Boundary terms in a cluster bound for the Hubbard model on a two-dimensional net with four-rings and four sites per cell at n = 7/8

Spin-½ electrons move on an infinite two-dimensional lattice with sites A, B, C and D in each cell. Each cell's bonds, with the far end's cell offset in brackets, are of four types:
  α: A–B, A–D
  β: A–C, C–A(1,0)
  γ: D–C(0,1), B–C(1,1)
  δ: A–A(1,1)
Coordination numbers are 6 for A, 2 for B and D, and 4 for C.

  H = −Σ_bonds t T_ij + Σ_sites U d_i,

with T_ij = Σ_σ (c†_iσ c_jσ + h.c.), n_i = n_i↑ + n_i↓ and d_i = n_i↑ n_i↓. Here t = 1 and U = 8. There are n = 7/8 electrons per site, or 7/2 per cell, and e is the ground-state energy per site.

Take the cluster A00 B00 D00 C01 A11 D11, with sites numbered 1 to 6 in that order. Sites are named by position, so B10 is site B of cell (1,0). Which equalities between the means of equivalent operators raise its lower bound on e most, starting from equal weights?

Bounds are rounded outwards (lower ones down, upper ones up). Gaps and percentages come from the printed numbers.

Averaging a ground state over the lattice's symmetries keeps its energy and gives equivalent terms equal means. The equivalent sites are B ~ D. So if a cluster operator h has the same total coefficient, for each type of term, as one cell of H − μ Σ n_i, then 4e − 3.5μ = ⟨h⟩, which is at least the lowest level λ of h over all sectors of particle number and Sᶻ. Each bound has its own best μ, and a cluster's means refer to a mixture of the lowest states of h with the right density. The cluster has the bonds α 12 13 56, β 45, γ 34, δ 15. Equal weights give
  h = −(2/3)(T_12 + T_13 + T_56) − 2(T_34 + T_45) − T_15 + 4(d_1 + d_5) + (16/3)(d_2 + d_3 + d_6) + 8 d_4 − μ[0.5(n_1 + n_5) + (2/3)(n_2 + n_3 + n_6) + n_4],
and e ≥ −1.1920 at μ ≈ 1.78. The largest sector has 400 states. Some of the means that should agree are (uncertified)
  d_2 0.025, d_3 0.056, d_6 0.008;
  T_12 0.946, T_13 0.034, T_56 0.589;
  n_1 0.941, n_5 0.729;
  n_2 0.964, n_3 0.820, n_6 0.924.

Upper bounds come from trial states. Uncorrelated sites, filled at random so as to minimize just the on-site terms, have energy 0. A Hartree–Fock state in a tripled cell (local spins up to 0.46, a net spin of 0.06 per site, densities that differ by up to 0.40 on equivalent sites) gives e ≤ −0.5497. Separate strips holding 6/7 of the bonds, in matrix-product states of bond dimension 120, give e ≤ −0.6300. A gap is the distance from a lower bound to −0.6300, relative to the energy 0.6300 gained over the uncorrelated sites.

If operators F and G are equivalent in the lattice, a multiple of F − G may be added to h, and the best one forces ⟨F⟩ = ⟨G⟩. We write S_i for the spin at i, X_ij = Σ_σ (c†_iσ c_jσ + h.c.) n_i,−σ, Y_ij = Σ_σ (c†_iσ c_jσ + h.c.)(n_i,−σ − n_j,−σ)² and S_ij = ½ c†_i σ c_j + h.c. (σ being the Pauli matrices). For the five types of operator whose means disagree most, among simple ones on up to three orbitals, imposing just the most violated relation gives
  T_12 − T_13, with mean 0.912: e ≥ −1.1473;
  Y_12 − Y_13, with mean 0.760: e ≥ −1.1482;
  n_3 T_12 − n_2 T_13, with mean 0.722: e ≥ −1.1621;
  n_5 T_12 − n_5 T_13, with mean 0.715: e ≥ −1.1519;
  S_1·S_3 − S_1·S_2, with mean 0.562: e ≥ −1.1526.
Each step below makes such trials and keeps the best, reoptimizing all coefficients. An arrow is a translation, and ~ another symmetry.
step | F | G | their sites | ⟨F⟩, ⟨G⟩ before | both after | lower bound | its rise as a share of the starting gap
1 | T_12 | T_13 | A00 B00 ~ A00 D00 | 0.946, 0.034 | 0.487 | −1.1473 | 8.0%
2 | n_1 T_35 | n_1 T_25 | A00 D00 A11 ~ A00 B00 A11 | 0.646, −0.043 | 0.104 | −1.1246 | 4.0%
3 | S_3·S_15 | S_2·S_15 | D00 A00 A11 ~ B00 A00 A11 | 0.030, −0.208 | −0.005 | −1.1183 | 1.1%
4 | X_56 | X_13 | A11 D11 → A00 D00 | 0.345, 0.157 | 0.244 | −1.1135 | 0.9%
5 | X_35 | X_25 | D00 A11 ~ B00 A11 | 0.157, 0.040 | 0.120 | −1.1046 | 1.6%
6 | n_2 n_5 | n_3 n_5 | B00 A11 ~ D00 A11 | 0.791, 0.690 | 0.770 | −1.0998 | 0.9%
7 | S_3·S_5 | S_2·S_5 | D00 A11 ~ B00 A11 | 0.081, −0.037 | 0.043 | −1.0951 | 0.8%
8 | X_53 | X_52 | A11 D00 ~ A11 B00 | 0.140, 0.061 | 0.115 | −1.0912 | 0.7%
9 | T_25 | T_35 | B00 A11 ~ D00 A11 | 0.303, 0.219 | 0.272 | −1.0874 | 0.7%
10 | S_1·S_35 | S_1·S_25 | A00 D00 A11 ~ A00 B00 A11 | −0.009, −0.119 | −0.069 | −1.0852 | 0.4%
11 | S_1·S_3 | S_1·S_2 | A00 D00 ~ A00 B00 | −0.140, −0.355 | −0.172 | −1.0806 | 0.8%
12 | X_23 | X_32 | B00 D00 ~ D00 B00 | 0.014, −0.050 | −0.007 | −1.0785 | 0.4%
13 | Y_25 | Y_35 | B00 A11 ~ D00 A11 | 0.141, 0.086 | 0.103 | −1.0745 | 0.7%
14 | X_56 | X_12 | A11 D11 ~ A00 B00 | 0.289, 0.195 | 0.280 | −1.0712 | 0.6%
15 | d_3 | d_6 | D00 → D11 | 0.064, 0.012 | 0.034 | −1.0579 | 2.4%

At step 15 the largest mismatch, 0.061 between n_5 T_12 and n_5 T_13, would have gained 0.0010, against 0.0133 for the one kept. Steps 2, 3, 4, 5, 6, 7, 8, 9, 10, 11, 12, 13 and 14 bring in operators that h did not contain. Rounded to three decimals, the final certificate, at μ = 1.517, adds to h
  0.27(T_12 − T_13) + 0.304(n_1 T_35 − n_1 T_25) + 0.06(S_3·S_15 − S_2·S_15) + 0.061(X_56 − X_13) + 1.279(X_35 − X_25) + 0.819(n_2 n_5 − n_3 n_5) + 0.316(S_3·S_5 − S_2·S_5) + 0.897(X_53 − X_52) + 0.233(T_25 − T_35) + 0.255(S_1·S_35 − S_1·S_25) + 0.178(S_1·S_3 − S_1·S_2) + 0.223(X_23 − X_32) + 0.69(Y_25 − Y_35) + 0.274(X_56 − X_12) + 1.983(d_3 − d_6).
With 0, 1, 2, … electrons the lowest levels are about 0.00, −4.44, −7.71, −8.82, −9.542, −9.542, −9.541, −8.77, −6.39, −3.51, 2.05, 9.98, 19.86. The proved minimum gives e ≥ [−9.5417 + 1.517 × 3.5]/4 ≥ −1.0581. A separate certificate, not shown, has less rounded coefficients, and its own minimum over all particle numbers gives −1.0579.

Optimizing the weights of H's terms imposes 8 relations and gives −1.0454. Whole families, with P_ij = c†_i↑ c†_i↓ c_j↓ c_j↑ + h.c. and R_kij = c†_k↑ c†_k↓ (c_i↓ c_j↑ + c_j↓ c_i↑) + h.c., add to that:
family | more relations | lower bound | share of that gap closed
+ X_ij | 7 | −1.0283 | 4.1%
+ S_k·S_ij | 5 | −1.0349 | 2.5%
+ Y_ij | 3 | −1.0384 | 1.7%
+ n_i d_j | 7 | −1.0395 | 1.4%
+ n_k T_ij | 5 | −1.0408 | 1.1%
+ d_k T_ij | 5 | −1.0419 | 0.8%
+ n_k S_i·S_j | 5 | −1.0425 | 0.7%
+ d_k S_i·S_j | 5 | −1.0427 | 0.6%
+ T_ij | 1 | −1.0431 | 0.6%
+ R_kij | 5 | −1.0433 | 0.5%
+ S_i·S_j | 3 | −1.0439 | 0.4%
+ d_i d_j | 3 | −1.0440 | 0.3%
+ n_i n_j | 3 | −1.0443 | 0.3%
+ P_ij | 3 | −1.0446 | 0.2%
+ n_k n_i n_j | 1 | −1.0451 | 0.1%
+ the families on up to two orbitals together | 30 | −1.0147 | 7.4%
+ the families on up to three orbitals together | 61 | −1.0094 | 8.7%
The first eight families' largest mismatches at the optimized weights are X_35 0.112 against X_25 −0.044; S_2·S_15 0.068 against S_3·S_15 −0.074; Y_35 0.069 against Y_25 −0.046; n_6 d_5 0.051 against n_3 d_1 0.037; n_1 T_35 0.031 against n_1 T_25 −0.196; d_2 T_15 0.020 against d_3 T_15 −0.0003; n_3 S_1·S_2 −0.218 against n_2 S_1·S_3 −0.259; d_2 S_1·S_3 −0.001 against d_3 S_1·S_2 −0.006.
The last row took 4 s from a warm start, and the 15 chosen relations reach 73% of its gain over their starting point.

The gap 0.3794 of the best bound splits among the terms of H by the difference of their uncertified means:
term | coefficient per site | mean in the bound | in the best trial state | part of the gap
d_i on A | 2 | 0.0775 | 0.0467 | −0.062
d_i on B and D | 4 | 0.0276 | 0.0225 | −0.020
d_i on C | 2 | 0.0674 | 0.0330 | −0.069
T_ij on α bonds | −0.5 | 0.7851 | 0.6041 | 0.091
T_ij on β bonds | −0.5 | 1.1235 | 0.3987 | 0.362
T_ij on γ bonds | −0.5 | 0.6970 | 0.5489 | 0.074
T_ij on δ bonds | −0.25 | 0.4267 | 0.4144 | 0.003

Result: −1.0094 ≤ e ≤ −0.6300, a gap of 60%. The lower bound comes from adding the families on up to three orbitals together, by a separate certificate that is not shown. The best mean-field energy found, −0.5497, is too high by 0.0803 to 0.4597.